A Schur complement for the Bose–Hubbard model on a pentagon

The bonds ⟨ij⟩ are 1–2, 1–5, 2–3, 3–4, 4–5. N bosons have H = −Σ t(bᵢ†bⱼ + bⱼ†bᵢ) + Σ U nᵢ(nᵢ − 1)/2. Enclose the lowest eigenvalue E₀ for
  (a) N = 3; t = 1; U = 1
  (b) N = 3; t = 1; U = 20
  (c) N = 3; t = 3; U = −2

Bounds, including intermediate ones, are rounded outwards (lower ones down, upper ones up). Percentages come from the rounded numbers as printed.

(a) Use the symmetric wavefunction ψ of the N positions, labelled by the sites' occupations. A hop from a site with n bosons then carries a factor n. No off-diagonal element is positive, so by Perron–Frobenius some ground state is nonnegative and has every symmetry. Up to the site permutations (1 2 3 4 5) and (1 2)(3 5), the amplitudes (with their weights) are ψ₁ on 30000 (5), ψ₂ on 21000 (30), ψ₃ on 20100 (30), ψ₄ on 11100 (30), ψ₅ on 11010 (30). The weight w counts the configurations that share an amplitude, times N!/Π nᵢ!. H is symmetric for the squared norm Σ wψ², and ⟨H⟩ = Σ wψ(Hψ)/Σ wψ². On the amplitudes, H acts as
  (Hψ)₁ = 3ψ₁ − 6ψ₂
  (Hψ)₂ = −ψ₁ − ψ₂ − ψ₃ − 2ψ₄
  (Hψ)₃ = −ψ₂ − 2ψ₄ − 2ψ₅
  (Hψ)₄ = −2ψ₂ − 2ψ₃ − 2ψ₅
  (Hψ)₅ = −2ψ₃ − 2ψ₄ − 2ψ₅

Single out ψ₅, which has the lowest diagonal entry. Call its index a, and write Hₐₖ for the coefficient of ψₖ in (Hψ)ₐ. The block Q of the other amplitudes has no positive off-diagonal element. So for any positive vector u, it exceeds the diagonal matrix of the ratios dₖ = (Qu)ₖ/uₖ by a sum of squares. Eliminating those amplitudes then proves H ≥ E, if E is below every dₖ and Σₖ HₐₖHₖₐ/(dₖ − E) ≤ Hₐₐ − E. With u = (1, …, 1) the ratios are −3, −5, −3, −4, and E = −5.75 passes:
  4/(−3 + 5.75) + 4/(−4 + 5.75) ≤ 3.7403 ≤ −2 + 5.75 = 3.75.

With u = (6, 8, 9, 10) the ratios are −5, −43/8, −28/9, −17/5, and E = −5.54 passes:
  4/(−28/9 + 5.54) + 4/(−17/5 + 5.54) ≤ 3.5161 ≤ −2 + 5.54 = 3.54.

For an upper bound, ψ = (4, 6, 7, 8, 9) has Hψ = (−24, −33, −40, −44, −48) and ⟨H⟩ = (−480 − 5940 − 8400 − 10560 − 12960)/(80 + 1080 + 1470 + 1920 + 2430) = −1917/349 ≤ −5.4928. Second-order perturbation theory, Hₐₐ − Σₖ HₐₖHₖₐ/(Hₖₖ − Hₐₐ), gives −2 − 2 − 2 = −6, provably too low.

Hence −5.54 ≤ E₀ ≤ −5.4928, a gap of 0.86% of the trial energy's depth below the best unsymmetrized configuration (at 0). Numerically (uncertified) E₀ ≈ −5.4965, so the lower bound has 92% of the slack.

(b) Now
  (Hψ)₁ = 60ψ₁ − 6ψ₂
  (Hψ)₂ = −ψ₁ + 18ψ₂ − ψ₃ − 2ψ₄
  (Hψ)₃ = −ψ₂ + 19ψ₃ − 2ψ₄ − 2ψ₅
  (Hψ)₄ = −2ψ₂ − 2ψ₃ − 2ψ₅
  (Hψ)₅ = −2ψ₃ − 2ψ₄ − 2ψ₅

Single out ψ₅. With u = (1, 1, 2, 8) the ratios are 54, −1, 21/2, −3/4, and E = −3.66 passes:
  4/(21/2 + 3.66) + 4/(−3/4 + 3.66) ≤ 1.6571 ≤ −2 + 3.66 = 1.66.

For an upper bound, ψ = (0, 1, 2, 9, 13) has Hψ = (−6, −2, −7, −32, −48) and ⟨H⟩ = (−60 − 420 − 8640 − 18720)/(30 + 120 + 2430 + 5070) = −928/255 ≤ −3.6392. Second-order perturbation theory gives −2 − 4/21 − 2 ≈ −4.190, provably too low.

Hence −3.66 ≤ E₀ ≤ −3.6392, a gap of 0.57% of the trial energy's depth below the best unsymmetrized configuration (at 0). Numerically E₀ ≈ −3.6411, so the lower bound has 91% of the slack.

(c) Now
  (Hψ)₁ = −6ψ₁ − 18ψ₂
  (Hψ)₂ = −3ψ₁ − 8ψ₂ − 3ψ₃ − 6ψ₄
  (Hψ)₃ = −3ψ₂ − 5ψ₃ − 6ψ₄ − 6ψ₅
  (Hψ)₄ = −6ψ₂ − 6ψ₃ − 6ψ₅
  (Hψ)₅ = −6ψ₃ − 6ψ₄ − 6ψ₅

Single out ψ₂. With u = (1, …, 1) the ratios are −6, −17, −12, −18, and E = −19.79 passes:
  54/(−6 + 19.79) + 9/(−17 + 19.79) + 36/(−12 + 19.79) ≤ 11.7630 ≤ −8 + 19.79 = 11.79.

With u = (9, 7, 6, 6) the ratios are −6, −107/7, −13, −19, and E = −19.57 passes:
  54/(−6 + 19.57) + 9/(−107/7 + 19.57) + 36/(−13 + 19.57) ≤ 11.5596 ≤ −8 + 19.57 = 11.57.

For an upper bound, ψ = (13, 10, 8, 8, 7) has Hψ = (−258, −191, −160, −150, −138) and ⟨H⟩ = (−16770 − 57300 − 38400 − 36000 − 28980)/(845 + 3000 + 1920 + 1920 + 1470) ≤ −19.3828. Second-order perturbation theory gives −8 − 27 − 3 − 9/2 = −42.5, provably too low.

Hence −19.57 ≤ E₀ ≤ −19.3828, a gap of 1.4% of the trial energy's depth below the best unsymmetrized configuration (at −6). Numerically E₀ ≈ −19.3950, so the lower bound has 93% of the slack.